Local-energy lower bounds in the S sector of charges −3, −1, +4 with masses 4, 1, 2

Particles 1, 2 and 3 have charges −3, −1, +4 and masses 4, 1, 2, and move in continuous space. With ħ = 1,
H = p₁²/8 + p₂²/2 + p₃²/4 − 12/r₁ − 4/r₂ + 3/r₁₂,
where r₁ and r₂ are measured from particle 3 and p₃ = −p₁ − p₂.
The S sector has L = 0 and even parity. Its continuum starts at E∞ = −96, the 1s energy of the pair (1, 3), whose reduced mass is 4/3. Bound the bottom E₁ of its spectrum from below without knowing any higher level, with gaps relative to the binding energy B = E∞ − E₁.

Bounds and the final range are rounded outwards (lower ends down, upper ends up). Gaps come from the printed numbers.

Barta's inequality. Take φ = exp(−S), which needn't be normalizable. Writing ψ = φf gives ⟨H⟩ = ∫ |φ|² Σᵢ|∇ᵢf|²/(2mᵢ) + ⟨Hφ/φ⟩, so E₁ is at least the infimum of the local energy Hφ/φ = V + Σᵢ(ΔᵢS − |∇ᵢS|²)/(2mᵢ). The poles of the potential V cancel if S's slope in each distance is exactly that pair's reduced mass times its attraction, here (4/3) × 12, (2/3) × 4 and −0.8 × 3. That gives S₀ = 16r₁ + (8/3)r₂ − 2.4r₁₂ and, with θᵢ the angle at particle i,
Hφ/φ = −1574/15 + 9.6 cos θ₁ + 6.4 cos θ₂ − (64/3) cos θ₃.
This is least on a straight line, since a stationary triangle would need all three cosines' coefficients to share a strict sign. With particle 1, 2 or 3 in the middle it is −1942/15, −1846/15 or −67.6, so E₁ ≥ −1942/15. Dropping the repulsion and p₃² gives −296, which is worse. From above, 111 Hylleraas terms give E₁ ≤ −96.4296, which sets the scale B ≈ 0.4296.

Cubic corrections. Take S = S₀ + P/(ℓ² + r₁² + r₂²) with ℓ = 0.2, where the cubic P leaves those slopes unchanged wherever two particles meet. Hφ/φ is concave in P, so the best P solves a convex problem. Its terms were dropped one at a time, always the one least missed on a sample of triangles. The table admits them in the reverse order, and gives the best bound so far:
term added | E₁ ≥ | gap/B
r₁₂² | −1942/15 | 77
r₂(r₁² − r₁₂²) | −123.2 | 62
r₁³ | −110.4 | 33
[r₁r₂(r₁ + r₂ − r₁₂) + r₁₂(r₁² + r₂²)/2] | −107 | 25
r₂³ | −106.19 | 23
r₁₂³ | −105.96 | 22
r₁(r₂² − r₁₂²) | −101.34 | 11
r₁² | −100.66 | 9.8
r₂² | −99.53 | 7.2
r₁₂(r₁² − r₂²) | −99.42 | 7.0
With all the terms, ℓ = 0.06 gives −101.5, ℓ = 0.5 gives −103.39 and ℓ = 1 gives −109.9.

Certificates. Clearing denominators turns Hφ/φ − E into a polynomial of degree 11, and its Bernstein coefficients are checked to be nonnegative on boxes of size and shape that cover all triangles, however large. With P's coefficients rounded, which can cost a little,
P = 0.45r₁₂² − 1.3r₁³ − 1.1r₂(r₁² − r₁₂²) proves E₁ ≥ −111;
P = 0.34r₁₂² − 4.2r₁³ − 1.3r₂(r₁² − r₁₂²) + 0.61[r₁r₂(r₁ + r₂ − r₁₂) + r₁₂(r₁² + r₂²)/2] proves E₁ ≥ −107.2;
P = 0.438r₁² + 0.13r₂² + 0.21r₁₂² − 4.67r₁³ − 1.43r₂³ − 1.04r₁₂³ − 1.77r₁(r₂² − r₁₂²) − 2.59r₂(r₁² − r₁₂²) + 2.86[r₁r₂(r₁ + r₂ − r₁₂) + r₁₂(r₁² + r₂²)/2] proves E₁ ≥ −99.6. On a few triangles, the local energy of S₀ compares as follows with that for the last P, whose three parts use the unrounded slopes:
r₁, r₂, r₁₂ | Hφ/φ for S₀ | S's three slopes | V | terms linear in S | quadratic term | Hφ/φ
0.07, 0.35, 0.28 | −129.5 | 16.0, 1.18, 0.958 | −172.1 | 179.1 | −104.0 | −97.0
0.07, 0.35, 0.42 | −67.6 | 15.9, 1.29, 1.21 | −175.7 | 173.4 | −93.3 | −95.6
0.14, 0.07, 0.07 | −123.1 | 14.1, 3.01, −1.14 | −100.0 | 120.4 | −103.2 | −82.8
0.14, 0.7, 0.7 | −99.8 | 15.7, 0.596, 1.42 | −87.1 | 85.3 | −95.4 | −97.2
0.21, 0.28, 0.35 | −94.1 | 13.5, 2.29, 0.921 | −62.9 | 52.5 | −75.9 | −86.3
0.28, 0.35, 0.07 | −129.5 | 13.8, 2.68, −1.50 | −11.43 | 23.67 | −97.82 | −85.58
0.35, 0.14, 0.28 | −111.9 | 11.2, 3.77, 0.269 | −52.14 | 68.18 | −71.92 | −55.88
0.42, 0.56, 0.7 | −94.1 | 12.4, 2.26, 1.12 | −31.4 | 23.5 | −66.7 | −74.6

What holds the cubic bound down at ℓ = 0.2. The dual optimum (uncertified) is a distribution over the triangles where Hφ/φ is least. Each row merges nearby triangles and shows the heaviest:
weight | r₁, r₂, r₁₂
60% | 0.094, 0.405, 0.443
11% | infinitely large, as ≈ 0 : 1.00 : 1.00 (flat)
10% | infinitely large, as 1.00 : 1.00 : ≈ 0 (flat)
10% | 0.022, 0.259, 0.237 (flat)
8% | 0.0840, 0.0840, ≈ 0 (flat)
1% | all others

Higher degrees. Take S = S₀ + P/(ℓ² + r₁² + r₂²)ⁿ, with P of degree 2n + 1 and ℓ from a coarse scan:
n | coefficients | ℓ | E₁ ≥ | gap/B | seconds
1 | 10 | 0.2 | −99.42 | 7.0 | 2
2 | 40 | 0.1 | −96.538 | 0.25 | 20
3 | 98 | 0.06 | −96.449 | 0.045 | 90
So −96.449 ≤ E₁ ≤ −96.4296. The binding energy lies between 0.4296 and 0.4490.